Sharing the field among bonds: the XYZ model in a field on an infinite decorated chain of three sites per cell

Each site has a spin ½ with Pauli matrices X, Y, Z, and a string is a product of these. H is the sum of h over all shifts of the site numbers by multiples of 3. Enclose the ground-state energy per cell, e₀, for
  (a) h = −8X₁X₂ − 2Y₁Y₂ − 2X₁X₃ + Y₁Y₃ + 2Z₁Z₃ − 2X₂X₅ + Y₂Y₅ + 2Z₂Z₅ − 3X₃X₄ + Z₃Z₄ − 8Z₁ − 8Z₂ − 4Z₃
  (b) h = −19X₁X₂ − 3Y₁Y₂ − Z₁Z₂ − 19X₁X₃ − 3Y₁Y₃ − Z₁Z₃ − 10X₂X₅ − 2Y₂Y₅ − Z₂Z₅ − 7X₃X₄ + Y₃Y₄ + 2Z₃Z₄ − 15Z₁ − 12Z₂ − 9Z₃
  (c) h = −5X₁X₂ + Y₁Y₂ + Z₁Z₂ − 2X₁X₃ + Y₁Y₃ + 2Z₁Z₃ − 3X₂X₅ − Y₂Y₅ + Z₂Z₅ − 3X₃X₄ − 2Y₃Y₄ − Z₃Z₄ − 8Z₁ − 8Z₂ − 2Z₃
  (d) h = −17X₁X₂ − 7Y₁Y₂ + Z₁Z₂ − 19X₁X₃ − 9Y₁Y₃ − Z₁Z₃ − 19X₂X₅ − 9Y₂Y₅ − Z₂Z₅ − 7X₃X₄ − 2Y₃Y₄ + 2Z₃Z₄ − 30Z₁ − 36Z₂ − 18Z₃

Bounds are rounded outwards (lower ones down, upper ones up). Percentages come from the rounded numbers as printed.

(a) Giving each term its own lowest eigenvalue, e₀ ≥ −44. On one bond, ZZ = q = ±1 is conserved, so YY = −qXX and the second Z is q times the first. That leaves two anticommuting strings, so xXX + yYY + zZZ with fields −b and −b′ has the lowest level qz − √((x − qy)² + (b + qb′)²), listed below for q = 1 and then −1. Each site's field may be divided among its bonds so as to raise the total. Split h, up to shifts, into the left sides of
  −8X₁X₂ − 2Y₁Y₂ − 4Z₁ − 4Z₂ ≥ min(−√(6² + 8²), −√(10² + 0²)) = −10
  −2X₁X₃ + Y₁Y₃ + 2Z₁Z₃ − 2Z₁ − 2Z₃ ≥ min(2 − √(3² + 4²), −2 − √(1² + 0²)) = −3
  −2X₂X₅ + Y₂Y₅ + 2Z₂Z₅ − 2Z₂ − 2Z₅ ≥ −3
  −3X₃X₄ + Z₃Z₄ − 2Z₃ − 2Z₄ ≥ min(1 − √(3² + 4²), −1 − √(3² + 0²)) = −4
So e₀ ≥ −20.

Both values of q tie on every bond, as these fields are tuned to make a product state exact. With ⟨Z⟩ = 1/2 and ⟨X⟩ = √3/2 on every site, ⟨h⟩ = −15·(3/4) + 5·(1/4) − 20·(1/2) = −20. The bounds meet, so e₀ = −20.

(b) Term by term, e₀ ≥ −105. Split h, up to shifts, into the left sides of
  −19X₁X₂ − 3Y₁Y₂ − Z₁Z₂ − 6Z₁ − 6Z₂ ≥ min(−1 − √(16² + 12²), 1 − √(22² + 0²)) = −21
  −19X₁X₃ − 3Y₁Y₃ − Z₁Z₃ − 6Z₁ − 6Z₃ ≥ −21
  −10X₂X₅ − 2Y₂Y₅ − Z₂Z₅ − 3Z₂ − 3Z₅ ≥ min(−1 − √(8² + 6²), 1 − √(12² + 0²)) = −11
  −7X₃X₄ + Y₃Y₄ + 2Z₃Z₄ − 3Z₃ − 3Z₄ ≥ min(2 − √(8² + 6²), −2 − √(6² + 0²)) = −8
So e₀ ≥ −61.

With ⟨Z⟩ = 1/3 and ⟨X⟩ = 2√2/3 on every site, ⟨h⟩ = −55·(8/9) − 1/9 − 36·(1/3) = −61. The bounds meet, so e₀ = −61.

(c) Term by term, e₀ ≥ −41. Split h, up to shifts, into the left sides of
  −5X₁X₂ + Y₁Y₂ + Z₁Z₂ − (5/2)Z₁ − 2Z₂ ≥ min(1 − √(6² + (9/2)²), −1 − √(4² + (1/2)²)) = −13/2
  −2X₁X₃ + Y₁Y₃ + 2Z₁Z₃ − (5/2)Z₁ − (3/2)Z₃ ≥ min(2 − √(3² + 4²), −2 − √(1² + 1²)) = −2 − √2
  −3X₂X₅ − Y₂Y₅ + Z₂Z₅ − 3Z₂ − 3Z₅ ≥ min(1 − √(2² + 6²), −1 − √(4² + 0²)) = 1 − 2√10
  −3X₃X₄ − 2Y₃Y₄ − Z₃Z₄ − (1/2)Z₃ − 3Z₄ ≥ min(−1 − √(1² + (7/2)²), 1 − √(5² + (5/2)²)) = −1 − √53/2
So e₀ ≥ −17/2 − √2 − 2√10 − √53/2 ≥ −19.8789.

For an upper bound, take these blocks side by side (unnormalized, with Z = 1 on ↑), repeated every three sites:
  7|↑↑⟩ + 3|↑↓⟩ + 3|↓↑⟩ + 2|↓↓⟩ on sites 1 and 2, with ⟨X₁⟩ = ⟨X₂⟩ = 54/71, ⟨Y₁⟩ = ⟨Y₂⟩ = 0, ⟨Z₁⟩ = ⟨Z₂⟩ = 45/71, ⟨X₁X₂⟩ = 46/71, ⟨Y₁Y₂⟩ = −10/71, ⟨Z₁Z₂⟩ = 35/71
  3|↑⟩ + 2|↓⟩ on site 3, with ⟨X₃⟩ = 12/13, ⟨Y₃⟩ = 0, ⟨Z₃⟩ = 5/13
A term's mean is the product of its parts' means in the blocks. This gives ⟨h⟩ = −5·(46/71) − 10/71 + 35/71 − 2·(54/71)·(12/13) + 2·(45/71)·(5/13) − 3·(54/71)·(54/71) + (45/71)·(45/71) − 3·(12/13)·(54/71) − (5/13)·(45/71) − 8·(45/71) − 8·(45/71) − 2·(5/13) ≤ −18.3975.

Hence −19.8789 ≤ e₀ ≤ −18.3975, a gap of 8.1% of the trial energy's depth below the spectrum's mean (at 0). A ring of 12 sites gives −18.446 (uncertified).

(d) Term by term, e₀ ≥ −178. Split h, up to shifts, into the left sides of
  −17X₁X₂ − 7Y₁Y₂ + Z₁Z₂ − 12Z₁ − 12Z₂ ≥ min(1 − √(10² + 24²), −1 − √(24² + 0²)) = −25
  −19X₁X₃ − 9Y₁Y₃ − Z₁Z₃ − 12Z₁ − 12Z₃ ≥ min(−1 − √(10² + 24²), 1 − √(28² + 0²)) = −27
  −19X₂X₅ − 9Y₂Y₅ − Z₂Z₅ − 12Z₂ − 12Z₅ ≥ −27
  −7X₃X₄ − 2Y₃Y₄ + 2Z₃Z₄ − 6Z₃ − 6Z₄ ≥ min(2 − √(5² + 12²), −2 − √(9² + 0²)) = −11
So e₀ ≥ −90.

With ⟨Z⟩ = 2/3 and ⟨X⟩ = √5/3 on every site, ⟨h⟩ = −62·(5/9) + 4/9 − 84·(2/3) = −90. The bounds meet, so e₀ = −90.